Josephson array at offset charge 1/2 on the body-centred cubic lattice: moment bootstrap

On the infinite body-centred cubic lattice, each site has a phase θ and an integer charge n = −i∂/∂θ. A site has 8 neighbours. With ν = n − 1/2 and θ_ij = θ_i − θ_j,
H = ½ Σ ν_i² − 0.1 Σ_⟨ij⟩ cos θ_ij.
Bound the ground-state energy per site, e.

Bounds and proved ranges are rounded outwards (lower ends down, upper ends up). Gaps come from the rounded bounds.

A first lower bound is an uncertainty relation. Let C + iS = 0.1 Σ_j exp i(θ − θ_j) around a site, so that C² + S² ≤ 0.64. For A = ν − i(0.6)S, A†A ≥ 0 reads ν² ≥ 0.6C − 0.36S². A site's energy is at least ½ν² − ½C ≥ 0.18C² − 0.2C − 0.1152, so e ≥ −0.171. Using instead ν² ≥ 1/4 and C ≤ 0.8 gives −0.275.

Trial states give the upper bounds −0.0177 from a mean-field product with ⟨n⟩ = 0.50 and |⟨exp iθ⟩| = 0.68; −0.0190 from a product of clusters of 4 sites.

The bootstrap works with the moments of a large periodic lattice's ground state, which stays a ground state when averaged over the space group, complex conjugation, the global phase and (θ, ν) → (−θ, −ν). Let 1 be a neighbour of site 0, with a prime for another such neighbour, and average over the choices. Products are Weyl-ordered. Then
e = ½⟨ν²⟩ − 0.4⟨cos(θ₀ − θ₁)⟩.
Minimizing this under constraints that the ground state obeys gives a lower bound. For any operators O, the matrix ⟨O†O′⟩ is positive (positivity), and ⟨[H, O]⟩ = 0 (stationarity). As no O can lower the energy, the matrix G(O, O′) = ½⟨O†[H, O′] + O′†[H, O]⟩ is positive too (stability). For example,
⟨[H, ν₀ exp i(θ₀ − θ₁)]⟩ = −0.05 − 0.35⟨cos(θ₁ − θ₁′)⟩ − ⟨ν₀ν₁ cos(θ₀ − θ₁)⟩ + ⟨ν₀² cos(θ₀ − θ₁)⟩ + 0.05⟨cos(2θ₀ − 2θ₁)⟩ + 0.35⟨cos(2θ₀ − θ₁ − θ₁′)⟩ = 0
G(ν, ν) = 0.4⟨cos(θ₀ − θ₁)⟩
G(exp(iθ), exp(iθ)) = 1/2
G(ν exp(iθ), ν exp(iθ)) = 1/8 + (3/2)⟨ν²⟩ + 0.4⟨cos(θ₀ − θ₁)⟩
G(exp(iθ), ν exp(iθ)) = 1/4 + ⟨ν²⟩

The first rung is positivity for the operators 1, ν₀, and ν_j and exp ±iθ_0j for the 8 neighbours j of site 0. Later rungs add stationarity and stability, which grow with the moments in use, and these groups of operators (not counting any that the first rung has):
phases (9 operators): exp iθ within one step
two-step (108 operators): exp iθ_ik for two-step paths ijk that contain site 0
doubles (16 operators): exp 2iθ_ij on bonds at site 0
kicks (50 operators): exp iθ_i times 1, ν_i, ν_j or exp iθ_ij on the same bonds
currents (32 operators): ν_i exp ±iθ_ij there
integers: ⟨O†N(N − 1)O′⟩ is positive for phase factors O, as N = n₀ or n₀ + n_j is a whole number
Each dual certificate is checked in interval arithmetic. Its residual is controlled by a priori bounds from ⟨ν²⟩ ≤ 1.1, which holds because e is at most the energy of n = 0.

Each row keeps the earlier constraints. Where there was a choice, the first column shows the gap that each candidate would leave, and the best was taken. Gaps to −0.0190 are relative to the best trial state's gain over the state n = 0, which is 1/8 + 0.0190 = 0.1440.
gap if added | added | moments | largest matrix | e ≥ | gap | seconds (other candidates excluded)
– | first rung | 13 | 26 | −0.1260 | 74% | 0.02
phases 74%, two-step 54%, doubles 51%, kicks 38%, currents 38%, integers 67%, stationarity 74%, stability 74% | kicks | 40 | 50 | −0.0734 | 38% | 0.04
phases 38%, two-step 38%, doubles 38%, currents 38%, integers 30%, stationarity 37%, stability 38% | integers | 87 | 50 | −0.0616 | 30% | 0.1
phases 30%, two-step 30%, doubles 30%, currents 23%, stationarity 28%, stability 28% | currents | 90 | 58 | −0.0515 | 23% | 0.08
phases 23%, two-step 17%, doubles 21%, stationarity 22%, stability 22% | two-step | 496 | 166 | −0.0428 | 17% | 1
phases 17%, doubles 16%, stationarity 16%, stability 16% | doubles | 525 | 182 | −0.0425 | 16% | 1
phases 16%, stationarity 16%, stability 16% | stationarity | 525 | 182 | −0.0423 | 16% | 2
phases 16%, stability 16% | stability | 764 | 182 | −0.0418 | 16% | 5
– | phases | 764 | 182 | −0.0418 | 16% | 7
The last rung has 37 stationarity equations. Its gap is 29% without integers, 26% without currents, 19% without two-step and still 16% without any one of stationarity, stability, doubles, kicks or phases.

Some optimal moments of the first and last rungs follow. They are uncertified, and quantities at an optimum use their unrounded values. Extremizing a moment on the last rung, with the energy held below the best trial state's, proves a range for it. A dash marks a first-rung moment that isn't in e, or a range that wasn't calculated.
moment | first rung | last rung | proved range
⟨ν²⟩ | 0.15 | 0.32 | 0.28 to 0.40
⟨cos(θ₀ − θ₁)⟩ | 0.50 | 0.50 | 0.39 to 0.55
⟨ν₀ν₁⟩ | – | −0.04 | −0.11 to 0.07
⟨cos(2θ₀ − 2θ₁)⟩ | – | 0.050 | –
At the last optimum, G(exp(iθ), ν exp(iθ))² ≤ G(exp(iθ), exp(iθ)) G(ν exp(iθ), ν exp(iθ)) reads 0.568² ≤ 0.500 × 0.803. In all, −0.0418 ≤ e ≤ −0.0190. Fitted to the last rung's moments, the operator A ≈ ν₀ − 0.17i Σ_j sin θ_0j + 0.088i Σ_j sin 2θ_0j has ⟨A†A⟩ = 0.014 before rounding, against 0.32 for its first term alone, so its square is a nearly tight constraint.

With kicks, integers, currents, two-step and doubles added, at other Josephson couplings:
factor | e ≥ | trial state's e | ⟨ν²⟩
1/4 | 0.0914 | 0.0972 | 0.249 to 0.284
1/2 | 0.052 | 0.064 | 0.249 to 0.338
2 | −0.268 | −0.227 | 0.29 to 0.72
4 | −0.812 | −0.771 | 0.47 to 1.01